Two-dimensional H in an anisotropic trap, odd in x: a moment bootstrap for the energy, and which identities to add

An electron moves in the xz plane at distance r from a charge 1 fixed at the origin, and at distance ρ from the z axis. A harmonic trap centred on the origin has frequency 0.25 along z and 0.08 across. E is the lowest level that is odd in x. In atomic units
  H = −∇²/2 + V, with V = −1/r + 2ρ²/625 + z²/32.
A large variational calculation gives E ≈ −0.146778 (computed). The task is to prove a lower bound without a basis set.

The configurations are 0 ≤ ρ ≤ r, and V = −1/r + r²/32 − 561ρ²/20000. The lowest state is unique and has no nodes beyond those that its symmetry forces, so it is χ times a function of r and ρ², where χ = x. As ∇²χ = 0, ∇²(χf) = χΔf, where Δf = ∇²f + 2∇χ·∇f/χ. Then, off the axis,
  |∇r|² = 1, |∇ρ|² = 1, ∇r·∇ρ = ρ/r, Δr = 3/r, Δρ = 2/ρ.

Let ψ be the lowest state, ⟨X⟩ the mean of X with weight |ψ|², and g = ∇ ln(ψ/χ). For any function f, ⟨f(H − E)⟩ = 0, which after integrating by parts reads
  ⟨f|g|²/2 + f(V − E) − Δf/4⟩ = 0.
For any vector field Y, integrating by parts gives
  ⟨Y·g + div Y/2⟩ = 0,
where div includes the weight |χ|², so that div(h∇v) = ∇h·∇v + hΔv. Here Y and ∇f must stay bounded near the charges, have no jumps, and grow at most like a power, so that no boundary term is left. The bootstrap keeps a few of these identities, forgets that they come from a wave function, and allows any probability distribution of the configuration and of g that satisfies them. The bound is the lowest energy of any allowed distribution. An identity that this distribution already satisfies can't improve it alone. One that it violates may not either, if other distributions tie with it. To prove a bound, add the identities with multipliers, so that f and Y become sums, and κ multiplies the virial theorem, ⟨|g|²/2 − V′/2⟩ = 0, where V′ is the derivative of V with respect to a dilation, which multiplies each term by its degree in length. Completing the square in g gives
  ⟨f(V − E) − κV′/2 − Δf/4 + div Y/2 − |Y|²/(2(f + κ))⟩ ≤ 0, provided that f ≥ 0 and f + κ ≥ 0.
So if the function in these brackets is nowhere negative with E₀ in place of E, then (E − E₀)⟨f⟩ ≥ 0, and E ≥ E₀. “Proved” means that this was verified rigorously for all configurations by Bernstein subdivision. Proved bounds are rounded down, and the gaps and their percentages come from the bounds and E as printed. Limits are for ε → 0⁺, and a vanishing probability can still add to a mean that is large there. The distributions are rounded, so they meet even the kept identities only to within about 3% of their terms.

Each round scans a list of 17 simple identities for single additions, taking each f with its matching Y. It also looks for groups, by adding all the identities up to some degree and, if they gain, dropping the least useful in turn. It sets aside additions that gain too little, are numerically doubtful, or would bring more than 6 new identities or 17 in all. Of the rest it keeps the one with the largest estimate of ln(old gap/new gap)/(n + 1), even if another has a better bound. Here n is the number of identities added, and the gap is to the computed E. Any other additions shown are picked afterwards, and only if their bounds are worse and don't nearly tie. The tests on the distributions also come afterwards, and play no part in the choice.

Start with (1) and (2):
  (1) f = 1: ⟨|g|²⟩/2 − ⟨1/r⟩ + ⟨r²⟩/32 − 561⟨ρ²⟩/20000 − E = 0.
  (2) Y = ∇r: ⟨∇r·g⟩ + 3⟨1/r⟩/2 = 0.
With f = 1 and Y = 0.7∇r, E ≥ −0.208 is proved, which leaves a gap of 0.061 to the computed E.
The allowed distribution with the lowest energy is about this one (computed), which no wave function has:
  probability 1 at r = 2.12, ρ = 2.12 (perpendicular to the axis), with g = −0.7∇r

Round 1. Some of the candidate identities, tested on this distribution with E = −0.208:
  (3) Y = ρ∇ρ: ⟨ρ∇ρ·g⟩ + 3/2 = 0.
    Here the left side is −1.48 + 1.50 ≈ 0.02.
  (4) The virial theorem, from ⟨[H, G]⟩ = 0 for the generator G of dilations: ⟨|g|²⟩/2 − ⟨1/r⟩/2 − ⟨r²⟩/32 + 561⟨ρ²⟩/20000 = 0.
    Here the left side is 0.245 − 0.236 − 0.140 + 0.126 ≈ −0.005.
  (5) Y = r∇r: ⟨r∇r·g⟩ + 2 = 0.
    Here the left side is −1.48 + 2.00 ≈ 0.52.
  (6) f = r: ⟨r|g|²⟩/2 − 3⟨1/r⟩/4 − 1 + ⟨r³⟩/32 − 561⟨rρ²⟩/20000 − E⟨r⟩ = 0.
    Here the left side is 0.52 − 0.35 − 1.00 + 0.30 − 0.27 + 0.44 ≈ −0.36.
Adding identities to those kept so far would give (computed):
  (3): no gain (meaning under about 1% of what is left to gain)
  (4): no gain
  (5): E ≥ −0.196
  (5) and (6): E ≥ −0.196
  (3) and (5): E ≥ −0.167
Keep (3) and (5). With f = 1 and Y = (0.675 + 0.1r)∇r − 0.07ρ∇ρ, E ≥ −0.167 is proved, which leaves a gap of 0.020.
The allowed distribution with the lowest energy is about this one (computed), which no wave function has:
  probability 0.5 at r = 3.8, ρ = 3.8 (perpendicular to the axis), with g = −1.06∇r + 0.27∇ρ
  probability 0.5 at r = 1.27, ρ = 0.02 (at 1° to the axis), with g = −0.802∇r + 0.0014∇ρ

Round 2. Some of the candidate identities, tested on this distribution with E = −0.167:
  (7) f = r²: ⟨r²|g|²⟩/2 − 2 − ⟨r⟩ + ⟨r⁴⟩/32 − 561⟨r²ρ²⟩/20000 − E⟨r²⟩ = 0.
    Here the left side is 2.51 − 2.00 − 2.54 + 3.30 − 2.92 + 1.34 ≈ −0.31.
  (8) Y = r²∇r: ⟨r²∇r·g⟩ + 5⟨r⟩/2 = 0.
    Here the left side is −6.35 + 6.34 ≈ −0.01.
  (6) as above.
    Here the left side is 0.80 − 0.39 − 1.00 + 0.89 − 0.77 + 0.42 ≈ −0.05.
  (4) as above.
    Here the left side is 0.317 − 0.263 − 0.251 + 0.203 ≈ 0.006.
  (9) Y = rρ∇ρ: ⟨rρ∇ρ·g⟩ + 3⟨r⟩/2 + ⟨ρ²/r⟩/2 = 0.
    Here the left side is −5.70 + 3.80 + 0.95 ≈ −0.95.
Adding identities to those kept so far would give (computed):
  (6): no gain
  (4): no gain
  (7), (8) and (9): E ≥ −0.1484
Keep (7), (8) and (9). Leaving one of them out would give, for example (computed):
  (7) and (8) alone: no gain
  (7) and (9) alone: E ≥ −0.1651
With f = 1 + 0.013r² and Y = (0.6731 + 0.067r + 0.04r²)∇r + (−0.0307ρ − 0.0268rρ)∇ρ, E ≥ −0.14843 is proved, which leaves a gap of 0.0017.
The allowed distribution with the lowest energy is about this one (computed), which no wave function has:
  probability 0.436 at r = 3.33, ρ = 3.33 (perpendicular to the axis), with g = −1.17∇r + 0.35∇ρ
  probability 0.26 at r = 1.65, ρ = 1.65 (perpendicular to the axis), with g = −0.862∇r + 0.12∇ρ
  probability 0.25 at r = 1.03, ρ = 0.03 (at 2° to the axis), with g = −0.774∇r + 0.0017∇ρ
  probability 0.054 at r = 4.11, ρ = 0.26 (at 4° to the axis), with g = −1.33∇r + 0.03∇ρ

Round 3. Some of the candidate identities, tested on this distribution with E = −0.14843:
  (6) as above.
    Here the left side is 0.88 − 0.41 − 1.00 + 0.67 − 0.48 + 0.35 ≈ 0.01.
  (4) as above.
    Here the left side is 0.341 − 0.272 − 0.210 + 0.156 ≈ 0.015.
Adding identities to those kept so far would give (computed):
  (6): no gain
  (4) and (6): E ≥ −0.14729
  (4): E ≥ −0.14792
Keep (4) and (6). With f = 1 + 0.15r + 0.0024r², Y = (0.79841 + 0.1534r + 0.049r²)∇r + (−0.0247ρ − 0.0394rρ)∇ρ and κ = 0.16, E ≥ −0.14731 is proved, which leaves a gap of 0.00053.
The allowed distribution with the lowest energy is about this one (computed), which no wave function has:
  probability 0.442 at r = 3.48, ρ = 3.48 (perpendicular to the axis), with g = −1.13∇r + 0.33∇ρ
  probability 0.33 at r = 1.13, ρ = 1.13 (perpendicular to the axis), with g = −0.776∇r + 0.059∇ρ
  probability 0.19 at r = 1.77, ρ = 0 (along the axis), with g = −0.854∇r
  probability 0.038 at r = 4.4, ρ = 0 (along the axis), with g = −1.3∇r

Round 4. Some of the candidate identities, tested on this distribution with E = −0.14731:
  (10) Y = ρ³∇ρ: ⟨ρ³∇ρ·g⟩ + 5⟨ρ²⟩/2 = 0.
    Here the left side is −15.2 + 14.4 ≈ −0.8.
  (11) Y = rρ²∇r: ⟨rρ²∇r·g⟩ + 3⟨ρ²⟩ = 0.
    Here the left side is −15.2 + 17.3 ≈ 2.1.
  (12) Y = ρ²∇r: ⟨ρ²∇r·g⟩ + 5⟨ρ²/r⟩/2 = 0.
    Here the left side is −4.58 + 4.78 ≈ 0.20.
  (13) Y = r³∇r: ⟨r³∇r·g⟩ + 3⟨r²⟩ = 0.
    Here the left side is −20.4 + 21.3 ≈ 0.9.
Adding identities to those kept so far would give (computed):
  (10): no gain
  (11): E ≥ −0.14704
  (12): E ≥ −0.14728
  (13): E ≥ −0.14694
Keep (13). With f = 1 + 0.112r + 0.00627r², Y = (0.769334 + 0.13804r + 0.0451r² + 0.0005r³)∇r + (−0.02579ρ − 0.03652rρ)∇ρ and κ = 0.14, E ≥ −0.146945 is proved, which leaves a gap of 0.00017.

Round 5. Some of the candidate identities:
  (14) Y = r²ρ∇ρ: ⟨r²ρ∇ρ·g⟩ + 3⟨r²⟩/2 + ⟨ρ²⟩ = 0.
  (15) f = r³: ⟨r³|g|²⟩/2 − 15⟨r⟩/4 − ⟨r²⟩ + ⟨r⁵⟩/32 − 561⟨r³ρ²⟩/20000 − E⟨r³⟩ = 0.
  (16) f = ρ²: ⟨ρ²|g|²⟩/2 − 3/2 − ⟨ρ²/r⟩ + ⟨r²ρ²⟩/32 − 561⟨ρ⁴⟩/20000 − E⟨ρ²⟩ = 0.
Adding identities to those kept so far would give (computed):
  (15): E ≥ −0.146931
  (10): no gain
  (12) and (16): E ≥ −0.146925
  (10), (11), (12) and (14): E ≥ −0.146869
Keep (10), (11), (12) and (14). Leaving one of them out would give, for example (computed):
  (10), (11) and (12) alone: E ≥ −0.146882
  (10), (12) and (14) alone: E ≥ −0.146909
With f = 1 + 0.095r + 0.004443r², Y = (0.752176 + 0.1414r + 0.04096r² − 0.008ρ² − 0.000145r³ + 0.0007rρ²)∇r + (−0.04787ρ − 0.02526rρ + 0.0005r²ρ − 0.0007ρ³)∇ρ and κ = 0.114, E ≥ −0.146872 is proved, which leaves a gap of 0.000094.
One more round was tried, but did not end in a better proved bound.

With 14 identities, the gap is 0.15% of the first one.